A ladder of bounds on the lowest ¹Σ⁺, ³Σ⁺ and ³Π levels of BeH₄⁶⁺ (line, R = 1.5 bohr)

Two electrons move in the continuum around fixed nuclei: H(1), Be, H(2), H(3) and H(4) lie on a line in that order, with spacing R, where R = 1.5. In atomic units Ĥ = h₁ + h₂ + 1/r₁₂, with h = −∇²/2 − 1/r_H(1) − 4/r_Be − 1/r_H(2) − 1/r_H(3) − 1/r_H(4). Energies omit the nuclear repulsion, 2·1/1.5 + 2·4/1.5 + 2·1/3 + 4/3 + 1/4.5 + 4/4.5 + 1/6 ≈ 9.944. The point group is C∞v, of whose rotations about the z axis only multiples of 45° are used to sort the states. In each of the sectors ¹Σ⁺ (totally symmetric), ³Σ⁺ and ³Π (transforming like x), the levels are E₀ ≤ E₁ ≤ …, with each multiplet counted once. Enclose E₀.

Bounds are rounded outwards (lower ones and ρ down, upper ones up). Percentage gaps come from the printed numbers.

The simplest bound unites the centres. With the hydrogen-like g_A = −∇²/2 − 8/r_A, h = (1/8)g_H(1) + (1/2)g_Be + (1/8)g_H(2) + (1/8)g_H(3) + (1/8)g_H(4), so dropping the repulsion and filling each g's shells gives at least −64 for singlets (1s²) and −40 for triplets (1s 2s). The states of h below −1.57 are counted by the eigenvalues above 1 of its Birman–Schwinger kernel. Expanding that in 1925 Sturmians, with a bound on the rest, shows that eigenvalue number 24 is at most 0.991, so there are only 23: 9×σ + 5×π + 2×δ. Gaussian orbitals |i⟩ approximate those, and 7×σ + 3×π + δ more allow for correlation. Bounds on their residuals prove h ≥ Σ eᵢ|i⟩⟨i| − 1.57(1 − P), where P projects on all 38. These are the main ones used below, with their radius about the centre of charge, their mean inverse distance from each kind of centre (which shows where they sit) and their e:

orbital | √⟨r²⟩ | ⟨1/r_H(1)⟩ | ⟨1/r_Be⟩ | ⟨1/r_H(2)⟩ | ⟨1/r_H(3)⟩ | ⟨1/r_H(4)⟩ | e
1σ | 1.03 | 0.67 | 4.00 | 0.67 | 0.33 | 0.22 | −9.896
2σ | 1.15 | 0.49 | 0.93 | 1.29 | 0.52 | 0.29 | −4.334
3σ | 2.07 | 1.13 | 1.03 | 0.49 | 0.30 | 0.20 | −3.894
1π | 1.52 | 0.57 | 1.07 | 0.61 | 0.33 | 0.22 | −3.700
4σ | 2.1 | 0.29 | 0.56 | 0.71 | 1.11 | 0.55 | −3.211
5σ | 2.4 | 0.60 | 0.59 | 0.70 | 0.50 | 0.43 | −2.677
2π | 2.0 | 0.42 | 0.55 | 0.64 | 0.47 | 0.29 | −2.533
3π | 2.8 | 0.48 | 0.55 | 0.40 | 0.31 | 0.23 | −2.124
4π | 2.9 | 0.32 | 0.41 | 0.42 | 0.47 | 0.37 | −1.880

¹Σ⁺ has 16·17/2 (σ⊗σ) + 8·9/2 (π⊗π) + 3·4/2 (δ⊗δ) = 178 configurations. ³Σ⁺ has 16·15/2 (σ⊗σ) + 8·7/2 (π⊗π) + 3·2/2 (δ⊗δ) = 151 configurations. ³Π has 16·8 (σ⊗π) + 8·3 (π⊗δ) = 152 configurations. Without repulsion a configuration has its bare energy, the sum of its e. A state with an electron outside P is only known to lie above −9.896 − 1.57 = −11.466, a ceiling on every bound from these orbitals. Bazley's projection restores part of the repulsion: by Cauchy–Schwarz, 1/r₁₂ is at least the operator that is (Q r₁₂ Q)⁻¹ on a set Q of configurations and 0 elsewhere, so that replacement lowers every level.

Alone in Q, a configuration is lifted by 1/⟨r₁₂⟩, which is less than its true ⟨1/r₁₂⟩, while the others stay at their bare energies. The lowest few are:

sector | configuration | bare | ⟨r₁₂⟩ | bare + 1/⟨r₁₂⟩ | ⟨1/r₁₂⟩
¹Σ⁺ | (1σ)² | −9.896 − 9.896 = −19.792 | 0.5469 | −17.96 | 2.50
¹Σ⁺ | 1σ 2σ | −9.896 − 4.334 = −14.230 | 1.394 | −13.51 | 0.943
¹Σ⁺ | 1σ 3σ | −9.896 − 3.894 = −13.790 | 1.410 | −13.08 | 0.982
¹Σ⁺ | 1σ 4σ | −9.896 − 3.211 = −13.107 | 2.631 | −12.73 | 0.547
³Σ⁺ | 1σ 2σ | −9.896 − 4.334 = −14.230 | 1.446 | −13.54 | 0.826
³Σ⁺ | 1σ 3σ | −9.896 − 3.894 = −13.790 | 1.445 | −13.10 | 0.813
³Σ⁺ | 1σ 4σ | −9.896 − 3.211 = −13.107 | 2.644 | −12.73 | 0.487
³Σ⁺ | 1σ 5σ | −9.896 − 2.677 = −12.573 | 2.292 | −12.14 | 0.559
³Π | 1σ 1π | −9.896 − 3.700 = −13.596 | 1.256 | −12.80 | 0.956
³Π | 1σ 2π | −9.896 − 2.533 = −12.429 | 2.176 | −11.97 | 0.545
³Π | 1σ 3π | −9.896 − 2.124 = −12.020 | 2.466 | −11.61 | 0.522
³Π | 1σ 4π | −9.896 − 1.880 = −11.776 | 3.109 | −11.45 | 0.401

With Q made of all configurations of the lowest orbitals (48 s in all), each sector's first two levels are bounded as follows:

orbitals | size of Q in ¹Σ⁺ | E₀ ≥ | E₁ ≥ | size of Q in ³Σ⁺ | E₀ ≥ | E₁ ≥ | size of Q in ³Π | E₀ ≥ | E₁ ≥
1 | 1 | −17.964 | −14.230 | 0 | −14.230 | −13.790 | 0 | −13.596 | −12.429
2 | 3 | −17.954 | −13.790 | 1 | −13.790 | −13.539 | 0 | −13.596 | −12.429
3 | 6 | −17.917 | −13.507 | 3 | −13.537 | −13.107 | 0 | −13.596 | −12.429
5 | 7 | −17.912 | −13.506 | 3 | −13.537 | −13.107 | 3 | −12.796 | −12.429
7 | 16 | −17.896 | −13.486 | 10 | −13.522 | −13.084 | 5 | −12.794 | −12.429
12 | 25 | −17.893 | −13.469 | 16 | −13.508 | −13.078 | 14 | −12.788 | −12.020
23 | 63 | −17.871 | −13.463 | 47 | −13.503 | −13.054 | 55 | −12.761 | −11.946
31 | 100 | −17.849 | −13.445 | 79 | −13.492 | −13.050 | 98 | −12.740 | −11.935
38 | 178 | −17.639 | −13.421 | 151 | −13.476 | −13.014 | 152 | −12.714 | −11.928

For a normalized ψ of K symmetrized correlated Gaussians, λ = ⟨Ĥ⟩ is an upper bound and r = (Ĥ − λ)ψ is the residual. If λ < ρ ≤ E₁, then (Ĥ − E₀)(Ĥ − ρ) ≥ 0, which gives Temple's E₀ ≥ λ − ‖r‖²/(ρ − λ). Even with half its kinetic energy, h is certified to stay above −21. So with T the electrons' kinetic energy and any s > 0, Ĥ + c ≥ (T + s)/2 for c = 42 + s/2. Dividing the product by Ĥ + c discounts the residual's short wavelengths, and gives the weighted bound E₀ ≥ λ − μ(ρ + c)/(ρ − λ) for a certified μ ≥ 2⟨r|(T + s)⁻¹|r⟩. Both norms are rounded up far enough to cover the rounding of λ.

¹Σ⁺ has ρ = −13.421, s = 10 and c = 47:

K | λ | ‖r‖² | μ | Temple's bound | weighted bound | seconds
2 | −17.096 | 119 | 0.711 | −49.5 | −23.593 | 0.07
4 | −17.357 | 74.9 | 0.177 | −36.4 | −18.868 | 0.2
8 | −17.424 | 39.4 | 0.0269 | −27.27 | −17.650 | 0.3
16 | −17.4350 | 18.7 | 0.00459 | −22.10 | −17.4734 | 0.9
32 | −17.43686 | 8.69 | 0.000576 | −19.61 | −17.44168 | 2.0
64 | −17.437078 | 2.33 | 4.24×10⁻⁵ | −18.018 | −17.437433 | 5.6
128 | −17.4370938 | 1.27 | 3.50×10⁻⁶ | −17.754 | −17.4371231 | 19

In the last row ρ − λ = 4.0160938, so the weighted bound subtracts 3.50×10⁻⁶·33.579/4.0160938 ≤ 0.0000293.

³Σ⁺ has ρ = −13.014, s = 10 and c = 47:

K | λ | ‖r‖² | μ | Temple's bound | weighted bound | seconds
4 | −13.304 | 53.7 | 0.166 | −198.5 | −32.759 | 0.2
8 | −13.395 | 35.2 | 0.0814 | −105.8 | −20.657 | 0.4
16 | −13.443 | 22.5 | 0.0325 | −65.9 | −16.018 | 1.0
32 | −13.460 | 12.7 | 0.00762 | −42.0 | −14.041 | 2.1
64 | −13.4638 | 7.12 | 0.00118 | −29.3 | −13.5530 | 5.4
128 | −13.46427 | 2.24 | 0.000110 | −18.44 | −13.47258 | 16
256 | −13.464312 | 1.07 | 1.12×10⁻⁵ | −15.85 | −13.465158 | 57

In the last row ρ − λ = 0.450312, so the weighted bound subtracts 1.12×10⁻⁵·33.986/0.450312 ≤ 0.000846.

³Π has ρ = −11.928, s = 10 and c = 47 (its Gaussians also reach ³Φ, which Bazley's bound puts above −11.466):

K | λ | ‖r‖² | μ | Temple's bound | weighted bound | seconds
4 | −12.601 | 51.7 | 0.152 | −89.5 | −20.523 | 0.3
8 | −12.669 | 26.6 | 0.0358 | −48.6 | −14.364 | 0.7
16 | −12.690 | 14.7 | 0.00824 | −32.0 | −13.070 | 1.6
32 | −12.6951 | 8.33 | 0.00160 | −23.6 | −12.7683 | 3.7
64 | −12.6957 | 3.69 | 0.000279 | −17.51 | −12.7085 | 9.9
128 | −12.69588 | 1.45 | 7.04×10⁻⁵ | −14.59 | −12.69910 | 28
256 | −12.695902 | 1.37 | 1.88×10⁻⁵ | −14.48 | −12.696761 | 100

In the last row ρ − λ = 0.767902, so the weighted bound subtracts 1.88×10⁻⁵·35.072/0.767902 ≤ 0.000859.

Here are the lower bounds together. In brackets is each one's gap to the best upper bound, relative to the ionization energy (the ion's ground energy, from a separate trial function, less this level's upper bound: −9.890 + 17.437 = 7.547 for ¹Σ⁺, −9.890 + 13.464 = 3.574 for ³Σ⁺, −9.890 + 12.695 = 2.805 for ³Π).

method | ¹Σ⁺ | ³Σ⁺ | ³Π
united centres | −64 (617%) | −40 (742%) | −40 (973%)
bare | −19.792 (31%) | −14.230 (21%) | −13.596 (32%)
Bazley, one configuration | −17.964 (7.0%) | −13.790 (9.1%) | −12.800 (3.7%)
Bazley, 38 orbitals | −17.639 (2.7%) | −13.476 (0.33%) | −12.714 (0.65%)
Temple | −17.754 (4.2%) | −15.85 (67%) | −14.48 (64%)
weighted | −17.4371231 (0.00039%) | −13.465158 (0.024%) | −12.696761 (0.031%)
E₀ ∈ | [−17.4371231, −17.4370938] | [−13.465158, −13.464312] | [−12.696761, −12.695902]

³Σ⁺ − ¹Σ⁺ is in [3.9719358, 3.9728111], and the first row whose bound on ³Σ⁺ proves that order is "bare". ³Π − ¹Σ⁺ is in [4.7403328, 4.7412211], and the first row whose bound on ³Π proves that order is "bare". Adding at least 9.944 for the centres puts ¹Σ⁺ above −7.494, at least 6.103 above separated ground-state Be²⁺ + H⁺ + H⁺ + H⁺ + H⁺ (at most −(4 − 5/16)² ≤ −13.597, by a screened 1s² trial function). Adding at least 9.944 for the centres puts ³Σ⁺ above −3.522, at least 4.978 above separated ground-state Be³⁺ + H + H⁺ + H⁺ + H⁺ (−8 − 1/2 = −8.5). The lowest triplet is ³Σ⁺, as the same methods give ³Π ≥ −12.696761, ³Δ ≥ −11.607 and at least −11.466 in every other sector. The last trial functions have these means, which are not bounds (Σ runs over the electrons, and equivalent centres are averaged):

state | kinetic energy | r₁₂ | 1/r₁₂ | Σ1/r_H(1) | Σ1/r_Be | Σ1/r_H(2) | Σ1/r_H(3) | Σ1/r_H(4)
¹Σ⁺ | 13.641 | 0.620 | 2.188 | 1.332 | 7.370 | 1.341 | 0.668 | 0.445
³Σ⁺ | 9.436 | 1.71 | 0.693 | 1.058 | 4.749 | 2.017 | 0.974 | 0.550
³Π | 9.539 | 1.45 | 0.827 | 1.195 | 4.870 | 1.264 | 0.673 | 0.450